The ground-state spin of Fe₇ as a sulfide-bridged trigonal prism with one end capped

Sites 1, 2, 3, 4 are Fe²⁺ (s = 2); sites 5, 6, 7 are Fe³⁺ (s = 5/2). H = Σ J Sᵢ·Sⱼ over 12 bonds (model values, cm⁻¹):
J = 300 on 5–6, 5–7, 6–7
J = 150 on 1–2, 1–3, 1–4
J = 100 on 2–3, 2–4, 2–5, 3–4, 3–6, 4–7
Without diagonalizing, which total spin from 1/2 to 31/2 has the least energy E(S)? M is the total Sᶻ.

Bounds are rounded outwards (lower ones down, upper ones up). Differences and the percentage come from the printed bounds.

Lieb–Mattis fails on the loop 1–2–3–1, with its 3 antiferromagnetic bonds. A best collinear state turns 3, 4, 5 down and frustrates 1–2, 3–4, 6–7, for an energy −10125 + 2×2875 = −4375 and |M| = 5/2.

S(A) sums the spins on the sites A, and a ⊗ b → c gives the sizes of two spins and of their sum. In a coupled state Sᵢ acts as gᵢS(A) (projection theorem), with g = 1 at first. Joining A to B adds the energy K times the product S(A)·S(B), where K = Σ J gᵢgⱼ over the bonds between them:
  Align S(2,3) to 4: g = 1/2, inner bonds 100×4 = 400.
  S₅ with S₆, 5/2 ⊗ 5/2 → 3: product (12 − 8.75 − 8.75)/2 = −2.75, K = 300, energy −825; g scales by 1/2 and 1/2.
  S₁ with S(2,3), 2 ⊗ 4 → 2: product (6 − 6 − 20)/2 = −10, K = 2×150×(1/2) = 150, energy −1500; g scales by (6 − 10)/6 = −2/3 and 5/3.
  S₄ with S(5,6), 2 ⊗ 3 → 5: product (30 − 6 − 12)/2 = 6, K = 0, energy 0; g scales by (6 + 6)/30 = 2/5 and 3/5.
  S(4,5,6) with S₇, 5 ⊗ 5/2 → 5/2: product (8.75 − 30 − 8.75)/2 = −15, K = 100×(2/5) + 2×300×(3/10) = 220, energy −3300; g scales by (30 − 15)/8.75 = 12/7 and −5/7.
  S(1,2,3) with S(4,5,6,7), 2 ⊗ 5/2 → 1/2: product (0.75 − 6 − 8.75)/2 = −7, K = 150×(−2/3)×(24/35) + 2×100×(24/35)×(5/6) + 2×100×(18/35)×(5/6) = 920/7, energy −920.
So min E ≤ 400 − 825 − 1500 − 3300 − 920 = −6145, with S = 1/2. A matrix-product state certifies E(1/2) ≤ −6530.4. Any sector with a lower bound above that is out.

Split H − 600M into solvable pieces, whose minima add up to a lower bound. M′ is a piece's own M:
  100 S₂·S₅ − 150M′ is least at 2 ⊗ 5/2 → 1/2: 100×(−7) − 150×(1/2) = −775; likewise S₃·S₆ and S₄·S₇
  25 S(1,2,3)² − 150M′ is least at spin 2: 25×6 − 150×2 = −150; likewise S(1,2,4)² and S(1,3,4)²
  150 S(5,6,7)² − 450M′ is least at spin 1/2: 150×0.75 − 450×(1/2) = −112.5
  25 S(1,2,3,4)² − 150M′ is least at spin 2: 25×6 − 150×2 = −150
Bonds in several pieces get their full J: 3×50 = 150 on 1–2; 2×50 = 100 on 2–3 (and bonds equivalent by symmetry). The pieces' fields total 4×150 = 600 on 1, 2, 3, 4; 450 + 150 = 600 on 5, 6, 7. Subtract the squares' s(s+1) terms, 5887.5. The sum is −3×775 − 3×150 − 112.5 − 150 − 5887.5 = −8925, so at M = S, E(S) ≥ −8925 + 600S. That reaches −6530.4 at S ≈ 3.99, and excludes S ≥ 9/2.

A moment bound minimizes ⟨H⟩ requiring only ⟨O†O⟩ ≥ 0 for spin polynomials O of a given degree (at degree 3, scalars and vectors on connected sites), and that S² acts as S(S+1) in the moments used. Optimality adds two facts about a sector's lowest state: ⟨[H, Sᵢ·Sⱼ×Sₖ]⟩ = 0, and ⟨[O, [H, O]]⟩ ≥ 0 for O = Σ c Sᵢ·Sⱼ. Certified bounds on E(S) (costs are for S = 1/2), with a dash where one wasn't run:
S | multiplets | degree 1 (6 moments, <0.1 s) ≥ | degree 2 (56, 0.1 s) ≥ | + optimality (56, 0.2 s) ≥ | + degree 3 (286, 0.6 s) ≥ | trial ≤
1/2 | 674 | −7464.5 | −6684.1 | −6662.6 | −6555.2 | −6530.4
3/2 | 1250 | −7302.9 | −6523.8 | −6504.9 | −6395.7 | −6357.9
5/2 | 1650 | −7028.0 | −6245.3 | – | – | –
7/2 | 1835 | −6641.0 | −5849.7 | – | – | –
The spins not listed are already excluded.

Degree 1 removes none; degree 2 removes S = 3/2, 5/2 and 7/2. E(1/2) is enclosed to 24.8 cm⁻¹ (0.38% of 6530.4). So the ground state has S = 1/2, and not the collinear 5/2. The lowest level of another spin lies between −6395.7 + 6530.4 = 134.7 and −6357.9 + 6555.2 = 197.3 cm⁻¹ higher.

Uncertified, symmetrized ⟨Sᵢ·Sⱼ⟩ at S = 1/2 in the last relaxation (trial state in brackets), for one bond of each symmetry class: −2.32 (−1.85) on 1–2, −1.25 (−1.75) on 2–3, −5.08 (−5.34) on 2–5, −4.01 (−3.97) on 5–6.